An organic radical with 10 nuclei, in a field

An electron spin 1/2 has H = 100 Sᶻ + Σ A S·I (model values, MHz) with 6 × ²H (I = 1, A = 30) and 4 × ¹H (I = 1/2, A = 12). Bound the lowest energy E at M = Sᶻ + Σ Iᶻ = −11/2, −1/2 and 9/2.

Bounds are rounded outwards (lower ones down, upper ones up), and the pieces' minima and the coefficients in Hψ/ψ are rounded down. Gains and percentages come from the printed bounds.

A star of bonds has no sign problem, so by Perron–Frobenius each group's total spin K is maximal in the lowest state, K = (6, 2). Give each a piece A S·K + βSᶻ − μm, with m = Sᶻ + Kᶻ. These sum to H − μM if Σβ = 100 + μ, and then E ≥ μM + the sum of their minima. Their lower Breit–Rabi levels are −A/4 − μm − ½√(A²(K+½)² + 2Aβm + β²), or AK/2 ± β/2 − μm in the stretched states m = ±(K+½). With μ = 0, β = (65, 35) gives E ≥ −133.695 − 32.091 = −165.786 at every M.

Barta's bound is E ≥ min Hψ/ψ for any ψ > 0, with the off-diagonal elements made negative. View a group as 2K qubits with n up, and take ψ = Π zⁿ. To the diagonal energy, flip-flops add −Σ|A|z(2K − n)/2 with the electron up, and −Σ|A|n/(2z) with it down.

M = −11/2. The basis state Sᶻ = 1/2, Kᶻ = (−6, 0) gives E ≤ (100 − 30×6)/2 = −40. With μ = −8 the minima are:
  A = 30, β = 83, at m = −9/2: −7.5 − 36 − ½√(195² − 22410 + 83²) ≥ −118.507
  A = 12, β = 9, at m = −3/2: −3 − 12 − ½√(30² − 324 + 9²) ≥ −27.817
So E ≥ −118.507 − 27.817 + 44 = −102.324. With z = (0.383, 0.125), Hψ/ψ is at least:
  electron up, Σn = 2: −123.94 + 20.745n₁ + 6.75n₂, least at (0, 2): −110.44
  electron down, Σn = 3: 52 − 54.165n₁ − 54n₂, least at (3, 0): −110.495
So E ≥ −110.495 by Barta. Diagonalizing 7 states certifies [−94.058, −94.057], with ⟨Kᶻ⟩ ≈ (−3.83, −1.76).

M = −1/2. The basis state Sᶻ = −1/2, Kᶻ = (2, −2) gives E ≤ −(100 + 30×2 − 12×2)/2 = −68. With μ = −5 the minima are:
  A = 30, β = 70, at m = 1/2: −7.5 + 2.5 − ½√(195² + 2100 + 70²) ≥ −111.096
  A = 12, β = 25, at m = −3/2: −3 − 7.5 − ½√(30² − 900 + 25²) ≥ −23.000
So E ≥ −111.096 − 23.000 + 2.5 = −131.596. With z = (1.3, 1), Hψ/ψ is at least:
  electron up, Σn = 7: −310 + 34.5n₁ + 12n₂, least at (3, 4): −158.5
  electron down, Σn = 8: 52 − 26.539n₁ − 12n₂, least at (8, 0): −160.312
So E ≥ −160.312 by Barta. Diagonalizing 10 states certifies [−126.079, −126.078], with ⟨Kᶻ⟩ ≈ (0.75, −1.03).

M = 9/2. The basis state Sᶻ = −1/2, Kᶻ = (6, −1) gives E ≤ −(100 + 30×6 − 12×1)/2 = −134. With μ = −4 the minima are:
  A = 30, β = 64, at m = 9/2: −7.5 + 18 − ½√(195² + 17280 + 64²) ≥ −111.362
  A = 12, β = 32, at m = 1/2: −3 + 2 − ½√(30² + 384 + 32²) ≥ −25.021
So E ≥ −111.362 − 25.021 − 18 = −154.383. With z = (4.45, 12.6), Hψ/ψ is at least:
  electron up, Σn = 12: −1155.4 + 81.75n₁ + 81.6n₂, least at (8, 4): −175
  electron down, Σn = 13: 52 − 18.371n₁ − 6.477n₂, least at (12, 1): −174.929
So E ≥ −175 by Barta. Diagonalizing 9 states certifies [−149.917, −149.916], with ⟨Kᶻ⟩ ≈ (4.52, 0.38).

Each bound's distance from the upper end of E's enclosure, relative to that end's gain below the basis state. The last two bounds optimize a log ψ that is quadratic in the n's:
M | gain | pieces | Barta | quadratic, lower | quadratic, upper
−11/2 | 54.057 | 15% | 30% | −94.124 (0.12%) | −94.057 (<0.01%)
−1/2 | 58.078 | 9.5% | 59% | −126.38 (0.52%) | −126.077 (<0.01%)
9/2 | 15.916 | 28% | 158% | −152.32 (15%) | −149.868 (0.30%)